The first light-hole miniband of a GaAs/AlGaAs superlattice with four layers in 14.8 nm

At zero in-plane momentum, a light hole's envelope u(z) has H = −(d/dz) p (d/dz) + V, with p = (38.1/m) meV nm² for a relative mass m. These model layers repeat without end:

layer | material | d (nm) | V (meV) | m
1 | Al0.3Ga0.7As | 1 | 150 | 0.12
2 | GaAs | 6 | 0 | 0.09
3 | Al0.3Ga0.7As | 0.8 | 150 | 0.12
4 | GaAs | 7 | 0 | 0.09

Enclose miniband 1 for all Bloch vectors, in meV.

All bounds are rounded outwards (lower ones down, upper ones up). Widths, gaps and percentages come from the printed bounds.

A free (Neumann) cut lets u jump, so it can only lower the levels. A hard (Dirichlet) one forces u = 0, and can only raise them. Neither leaves any dependence on the Bloch vector. Cutting all four interfaces leaves boxes with levels V + p(jπ/d)², from j = 0 if free and j = 1 if hard. Here p ≈ 317.5, 423.33, 317.5, 423.33 and pπ²/d² ≈ 3134, 116.1, 4896, 85.27. Rounded outwards, the free levels start 0, 0 and the hard ones 86, 117.

Cutting through the middles of layers 1 and 3 leaves two wells.

between layers | lowest free levels ≥ | lowest hard levels ≤
1 and 3 | 16.9 | 81.6
3 and 1 | 14.4, 97.9 | 62.8, 252.0

Sorted, these put miniband 1 in [14.4, 62.8] and miniband 2 above 16.9, which doesn't separate them.

Each level is certified by a count. A layer's solution with end values u and w gives ⟨H − E⟩ = a(u² + w²) − 2buw, where q = √(|E − V|/p), a = pq cot qd and b = pq/sin qd (hyperbolic if E < V). Adding these forms gives an exact Schur complement, a cyclic matrix in which neighbouring interfaces couple by −b (the last by +b if u is antiperiodic). So the levels below E number Σ ⌊qd/π⌋, over layers with E > V, plus that matrix's negative pivots (Wittrick–Williams).

By Floquet theory the bottom of miniband 1 is the first periodic level. At E = 15.5, with p and q unrounded in the later columns:

layer | E − V | q | qd | a | b
1 | −134.5 | 0.6509 | 0.651 | 361.12 | 296.14
2 | 15.5 | 0.1913 | 1.148 | 36.44 | 88.82
3 | −134.5 | 0.6509 | 0.521 | 432.11 | 379.49
4 | 15.5 | 0.1913 | 1.339 | 19.08 | 83.22

From the interface before layer 1, the diagonal is 380.20, 397.56, 468.55, 451.19 and the corner entry −83.22. These rounded entries have pivots 380, 167, 421, 0.98, of the same signs as the exact ones, so the count is 0 + 0 = 0 and the bottom is above 15.5.

The top of miniband 1 is the first antiperiodic level. At E = 30.8:

layer | E − V | q | qd | a | b
1 | −119.2 | 0.6127 | 0.613 | 356.27 | 298.47
2 | 30.8 | 0.2697 | 1.618 | −5.44 | 114.32
3 | −119.2 | 0.6127 | 0.490 | 428.16 | 381.42
4 | 30.8 | 0.2697 | 1.888 | −37.50 | 120.19

From the interface before layer 1, the diagonal is 318.77, 350.83, 422.72, 390.66 and the corner entry 120.19. These rounded entries have pivots 319, 71.4, 240, −0.99, of the same signs as the exact ones, so the count is 0 + 1 = 1 and the top is below 30.8.

Bisecting on the same count gives the levels for each choice of cut:

cut at | bottom ≥ | top ≤ | excess over the last row's width | time
every interface | 0 | 86 | 467% | –
every barrier | 14.4 | 62.8 | 219% | 0.2 s
middle of layer 1 only | 15.51 | 31.38 | 4.6% | 59 ms on average
middle of layer 2 only | 15.49 | 31.18 | 3.4% | –
middle of layer 3 only | 15.4 | 34.2 | 24% | –
middle of layer 4 only | 15.5 | 35.1 | 29% | –
no cut | 15.55 | 30.72 | – | 52 ms

With no cut, the bottom is also at most 15.56 and the top at least 30.71, so the width lies in [15.15, 15.17]. Miniband 2 starts in [35.57, 35.58], so the gap above lies in [4.85, 4.87].